Alignment of K₂O in 0.8 GW/cm²

Treat K₂O as a rigid linear rotor with B = 1.271 GHz. A nonresonant laser of 0.8 GW/cm², polarized linearly, acts on its polarizability anisotropy of 32 Å³ (B3LYP/def2-TZVPPD). The coupling is 0.3163 GHz per Å³·GW/cm². In units of B, rounded, with constants dropped and nuclear spin ignored,

H = J² − 6.37 cos²θ,

where θ is the angle between axis and field. The angular momentum J has projection M = 0 on the field. Bound the lowest energy E in this sector, and its ⟨cos²θ⟩. All claims are about this model, not about experiment.

Bounds, including derived ones and the tabulated min U and max U, are rounded outwards (lower ones down, upper ones up). Slacks come from the printed numbers.

Put c = cos θ and write the state's θ dependence as f(c). Then H takes f to −(1 − c²)f″ + 2cf′ + (−6.37c²)f. Dropping the derivatives gives E ≥ −6.37, from c = −1. The field-free state f = 1 has ⟨c⟩ = 0 and ⟨c²⟩ = 1/3, so E ≤ −2.1233.

For f = exp(∫W dc) the local energy is

U = −6.37c² + 2cW − (1 − c²)(W′ + W²),

and Barta's inequalities put E between its least and greatest values on [−1, 1]. The least is concave in W, so finding a good polynomial W is a convex problem.

W = 1.8c gives U = −1.8 − 4.21c² + 3.24c⁴, with minima −3.168 at c = ±0.81.

W = 2.417c − 0.68c³ gives U ≈ −2.417 − 2.92089c² + 5.72901c⁴ − 3.74952c⁶ + 0.4624c⁸, with minima −2.8969 at c = ±0.64 and −2.8960 at c = ±1.

W = 2.705c − 1.408c³ + 0.5c⁵ gives U ≈ −2.705 − 1.34803c² + 5.39431c⁴ − 8.80474c⁶ + 6.09546c⁸ − 1.658c¹⁰ + 0.25c¹², with minima −2.8208 at c = ±0.47 and −2.8207 at c = ±0.91.

In the table, Ritz's upper bound uses a polynomial f of one degree more than W. Degree 25 gives E ≤ −2.80031284, which is 0.677 below the field-free state's energy. Slack is the distance from min U up to that bound, relative to 0.677. The moments are those of the dual optimum, an uncertified distribution on the lowest points of U.

degree of W | min U | slack | max U | Ritz | ⟨c²⟩ | time
1 | −3.17 | 55% | −1.8 | −2.785 | 0.622 | 40 ms
3 | −2.897 | 14% | −2.41 | −2.800264 | 0.578 | 70 ms
5 | −2.821 | 3.1% | −2.705 | −2.80031280 | 0.558 | 90 ms
7 | −2.8053 | 0.74% | −2.776 | −2.80031284 | 0.551 | 100 ms
9 | −2.80123 | 0.14% | −2.7963 | −2.80031284 | 0.549 | 200 ms
11 | −2.80051 | 0.029% | −2.79946 | −2.80031284 | 0.548 | 200 ms

The state of degree 25 has ⟨c²⟩ = 0.548. Altogether −2.80051 ≤ E ≤ −2.80031284, or about −3.559 GHz for K₂O. Ritz's bound is at least as close as Barta's in every row.

E is concave in the coupling x = 6.37 of cos²θ, with slope −⟨cos²θ⟩. Lower bounds on either side (each from its own W), with the Ritz bound at x (rounded up), therefore enclose the slope. W of degree 1 gives E ≥ −1.44 at x = 3.37 and E ≥ −5.13 at 9.37, so (−1.44 + 2.8)/3 ≤ ⟨cos²θ⟩ ≤ (−2.8 + 5.13)/3, or 0.45 ≤ ⟨cos²θ⟩ ≤ 0.78. W of degree 3 gives E ≥ −1.33 at x = 3.37 and E ≥ −4.76 at 9.37, so (−1.33 + 2.8)/3 ≤ ⟨cos²θ⟩ ≤ (−2.8 + 4.76)/3, or 0.49 ≤ ⟨cos²θ⟩ ≤ 0.66. W of degree 11 gives E ≥ −2.74583 at x = 6.27 and E ≥ −2.85551 at 6.47, so (−2.74583 + 2.80031)/0.1 ≤ ⟨cos²θ⟩ ≤ (−2.80031 + 2.85551)/0.1, or 0.5448 ≤ ⟨cos²θ⟩ ≤ 0.5520.

Gaps and ratios use the printed bounds unless stated. Intermediate decimals and uncertified values are each rounded from full precision. The final lower bound is the table's at degree 11.